Density-matrix conditions for a seven-site cluster with 10 bonds in the Hubbard model

The seven sites have one orbital each, and the 10 bonds are 1–2–3–4–5, 1–3, 1–5, 1–6, 2–6, 3–6 and 3–7. The Hamiltonian is H = −t Σ hᵢⱼ + Σ εᵢnᵢ + U Σ nᵢ↑nᵢ↓, where hᵢⱼ = Σσ (c†ᵢσ cⱼσ + h.c.) hops along a bond. Here t = 1 and U = 8, so energies are in units of t. The site energy εᵢ is 3 on site 5, and 0 elsewhere.

We bound E₀, the lowest energy of this finite lattice model with six electrons and any spin, by minimizing ⟨H⟩ under conditions that every two-electron density matrix obeys. The dual solutions are verified in interval arithmetic.

Bounds are rounded outwards (lower ones down, upper ones up). Gaps, gains and their percentages come from the printed numbers.

The one-electron levels are −3.246, −0.706, −0.183, 0.756, 1, 1.719 and 3.661, so six free electrons close a shell below a gap of 0.939. The best determinant found, with Sᶻ = 1, gives E₀ ≤ −2.045 and a Lanczos vector of spin 1 over 1225 determinants gives E₀ ≤ −2.531, a correlation energy of 0.486.

Averaged over spin rotations and the symmetry (2↔6), the one- and two-electron density matrices have 437 distinct entries, which fix ⟨H⟩ and are tied by ⟨Σnᵢ⟩ = 6 and ⟨c†c(Σnᵢ − 6)⟩ = 0. Condition D asks for ⟨A†A⟩ ≥ 0 for every combination A of products cc, which gives blocks of 28 singlet and 21 triplet pairs. Alone, it lets all 15 electron pairs take the ground state of two electrons with the one-body terms divided by 5. That energy is at least −1.0064 for a singlet and −0.7906 for a triplet, so E₀ ≥ 15×(−1.0064) = −15.0960. This puts 5.13 electrons in one orbital.

Q does the same for c†c†, and G for c†c less a constant, with 49 charge and 49 spin operators. T1 and T2 ask for ⟨A†A + AA†⟩ ≥ 0 with A made of ccc or of c†cc, in which three-electron terms cancel; T2 has 343 spin-½ and 147 spin-3/2 operators. Symmetry splits the blocks further.

conditions | largest block | seconds | E₀ ≥ | gap/correlation energy
DQ | 22 | 0.2 | −4.576 | 421%
DG | 37 | 0.3 | −3.365 | 172%
DQG | 37 | 0.4 | −3.306 | 159%
DQG + T1 | 76 | 0.7 | −3.008 | 98%
DQG + T2 terms within a bond | 51 | 0.5 | −3.265 | 151%
DQG + T2 terms on any two sites | 99 | 0.8 | −3.083 | 114%
DQG + T1 + T2 | 234 | 7.1 | −2.787 | 53%

The optima found violate the missing conditions by these lowest eigenvalues, for A with a unit vector of coefficients over distinct products of spin orbitals.

optimum | Q (singlet, triplet) | G (charge, spin) | T1 (spin ½, 3/2) | T2 (spin ½, 3/2)
D | −1.8, −1.8 | −2.5, −10 | −1.9, −1.9 | −10, −10
DQ | imposed | −0.40, −0.50 | −0.19, −0.16 | −0.55, −0.57
DG | −0.039, ≥ 0 | imposed | −0.10, −0.041 | −0.15, −0.083
DQG | imposed | imposed | −0.087, −0.031 | −0.14, −0.079
DQG + T1 | imposed | imposed | imposed | −0.037, −0.056

A most violated T2 operator at the DQG optimum has 1%, 58% and 41% of its weight on one, two and three sites. Of the 0.519 that T1 and T2 gain together, T1 alone brings 57% and T2 within bonds 8%. Taking one block out of DQG lowers its unrounded bound by 1.157 for D's singlets, 0.292 for G's spin block, 0.080 for G's charge block, 0.059 for Q's singlets and 0.007 for D's triplets, and by under 0.001 for Q's triplets. Some of the uncertified optimal moments compare with the symmetry-averaged trial state's as follows.

moment | DQ | DQG | all five | trial state
⟨n₁⟩ | 0.891 | 0.892 | 0.903 | 0.931
⟨n₂⟩ | 0.873 | 0.907 | 0.928 | 0.958
⟨n₃⟩ | 0.899 | 0.917 | 0.941 | 0.969
⟨n₄⟩ | 0.930 | 0.928 | 0.941 | 0.953
⟨n₅⟩ | 0.581 | 0.484 | 0.374 | 0.237
⟨n₁↑n₁↓⟩ | 0.014 | 0.026 | 0.031 | 0.033
⟨n₂↑n₂↓⟩ | 0.010 | 0.022 | 0.028 | 0.031
⟨n₃↑n₃↓⟩ | 0.024 | 0.034 | 0.050 | 0.057
⟨n₄↑n₄↓⟩ | 0.017 | 0.027 | 0.029 | 0.029
⟨n₅↑n₅↓⟩ | 0.001 | 0.002 | 0.003 | 0.001
⟨h₁₂⟩ | 0.604 | 0.538 | 0.480 | 0.307
⟨h₁₃⟩ | 0.281 | 0.369 | 0.334 | 0.401
⟨h₁₅⟩ | 0.848 | 0.734 | 0.667 | 0.600
⟨h₂₃⟩ | 0.454 | 0.442 | 0.396 | 0.254
⟨h₂₆⟩ | 1.088 | 0.752 | 0.702 | 0.899
⟨S₁·S₂⟩ | −0.234 | −0.148 | −0.129 | −0.016
⟨S₁·S₃⟩ | −0.033 | −0.020 | −0.046 | −0.171
⟨S₁·S₅⟩ | −0.327 | −0.094 | −0.058 | 0.002
⟨S₂·S₃⟩ | −0.102 | −0.086 | −0.088 | −0.004
natural occupation 2 | 1.685 | 1.448 | 1.376 | 1.424
natural occupation 3 | 1.476 | 1.185 | 1.118 | 1.000
natural occupation 4 | 0.356 | 0.636 | 0.721 | 0.952
natural occupation 5 | 0.329 | 0.531 | 0.577 | 0.508

As U varies, the first three rungs give these lower bounds.

U | best determinant | trial spin | E₀ ≤ | DQ | DG | DQG | last gap/correlation energy
−4 | −16.038 | 0 | −16.576 | −60.093 | −16.751 | −16.655 | 15%
1 | −6.631 | 0 | −6.710 | −6.871 | −6.736 | −6.726 | 20%
2 | −5.153 | 0 | −5.516 | −6.036 | −5.641 | −5.602 | 24%
4 | −3.302 | 0 | −3.974 | −5.210 | −4.393 | −4.334 | 54%
8 | −2.045 | 1 | −2.531 | −4.576 | −3.365 | −3.306 | 159%
16 | −1.327 | 1 | −1.646 | −4.186 | −2.789 | −2.696 | 329%